Effective mass along ∇x from the ground state's density, in a centred rectangular lattice with plane group cm

In the infinite continuum, H = −∇² + (∇²√ρ)/√ρ has ground state √ρ, where

ρ = 1 + 0.6 C₁ + 0.35 C₂
C₁ = cos x cos y
C₂ = sin 2y

The coordinates are the phases of the reciprocal basis vectors, in which ∇² = ∂x² + 1.5∂y². For small k along ∇x the lowest band is φ|k|². Bound φ = m/m*, which is also a mean-field condensate's superfluid fraction at this density.

Bounds are rounded outwards (lower ones down, upper ones up). Percentages come from the printed numbers.

For periodic u, the state √ρ exp(iκ(x + u)) has energy κ²J, where J = ⟨ρ|∇(x + u)|²⟩ is a mean over the cell. The best u is exact to order κ², so φ = min J. Subdividing the cell proves 0.17 ≤ ρ ≤ 1.83, so φ ≥ 0.17. By Cauchy–Schwarz, any conserved current also gives a lower bound. A uniform one gives φ ≥ 1/⟨1/ρ⟩ ≥ 0.78, and straight streamlines (Leggett) the mean of each line's harmonic mean, φ ≥ 0.89. At fixed x, ρ averages to 1, so no u(x) improves on φ ≤ 1.

Any u has a residual r = ∇·ρ∇(x + u), and correcting it would lower J by exactly ⟨r (−∇·ρ∇)⁻¹ r⟩. Replacing ρ there by its extremes puts the minimum between J − R/0.17 and J − R/1.83, where R = ⟨r (−∇²)⁻¹ r⟩. These five waves are needed, with −∇²f = tf:

wave | t | mean square
f₁ = sin x cos y | 2.5 | 1/4
f₂ = sin x sin y | 2.5 | 1/4
f₃ = sin 2x | 4 | 1/2
f₄ = sin 2x cos 2y | 10 | 1/4
f₅ = sin x sin 3y | 14.5 | 1/4

∇x·∇C₁ = −f₁ and ∇x·∇C₂ = 0. So u = 0 has r = −0.6 f₁ and R = 0.6²×(1/4)/2.5 ≈ 0.03600, giving 0.788 ≤ φ ≤ 0.981, which gains nothing from below. Next vary u in f₁.

−∇·(C₁∇f₁) = (1/2) f₃ + (5/4) f₄
−∇·(C₂∇f₁) = −(1/4) f₂ + (11/4) f₅

With coefficient c₁, J = 1 + 0.3 c₁ + 0.625 c₁². Near its minimum, u = −0.24 f₁ has J ≈ 0.9640 and
r = −0.021 f₂ + 0.072 f₃ + 0.18 f₄ + 0.231 f₅.
Then R ≈ 0.00242 (38% from f₅, 33% from f₄, 27% from f₃ and the rest from f₂), so 0.949 ≤ φ ≤ 0.963. The best u has the symmetry of ∇x·∇ρ, and all such waves up to a cutoff give:

symmetrized waves in u | J ≤ | φ ≥ | φ ≤ | width/(1 − φ) | time
2 with t ≤ 2.5 | 0.964 | 0.949 | 0.963 | 36% | 0.6 ms
5 with t ≤ 10 | 0.9625 | 0.9554 | 0.9618 | 16% | 0.6 ms
12 with t ≤ 22 | 0.96120 | 0.96012 | 0.96110 | 2.5% | 0.7 ms
27 with t ≤ 42 | 0.96097 | 0.96083 | 0.96096 | 0.33% | 0.7 ms
60 with t ≤ 98.5 | 0.9609368 | 0.9609268 | 0.9609359 | 0.023% | 1 ms
133 with t ≤ 214 | 0.96093425 | 0.96093409 | 0.96093423 | 0.00036% | 2 ms

So 1.04065394 ≤ m*/m ≤ 1.04065410. Second order in ρ − 1 gives 1 − 0.03600, which is provably too high, by about 7.8% of 1 − φ. Along ∇y, φ lies in [0.8637, 0.8638], so that direction is heavier.

Changing the modulation gives:

ρ | second order | certified φ
1 + 0.3 C₁ + 0.175 C₂ | 0.9910 | [0.9908, 0.9909]
1 + 0.35 C₂ | 1 | 1
1 + 0.6 C₁ | 0.9640 | [0.9623, 0.9624]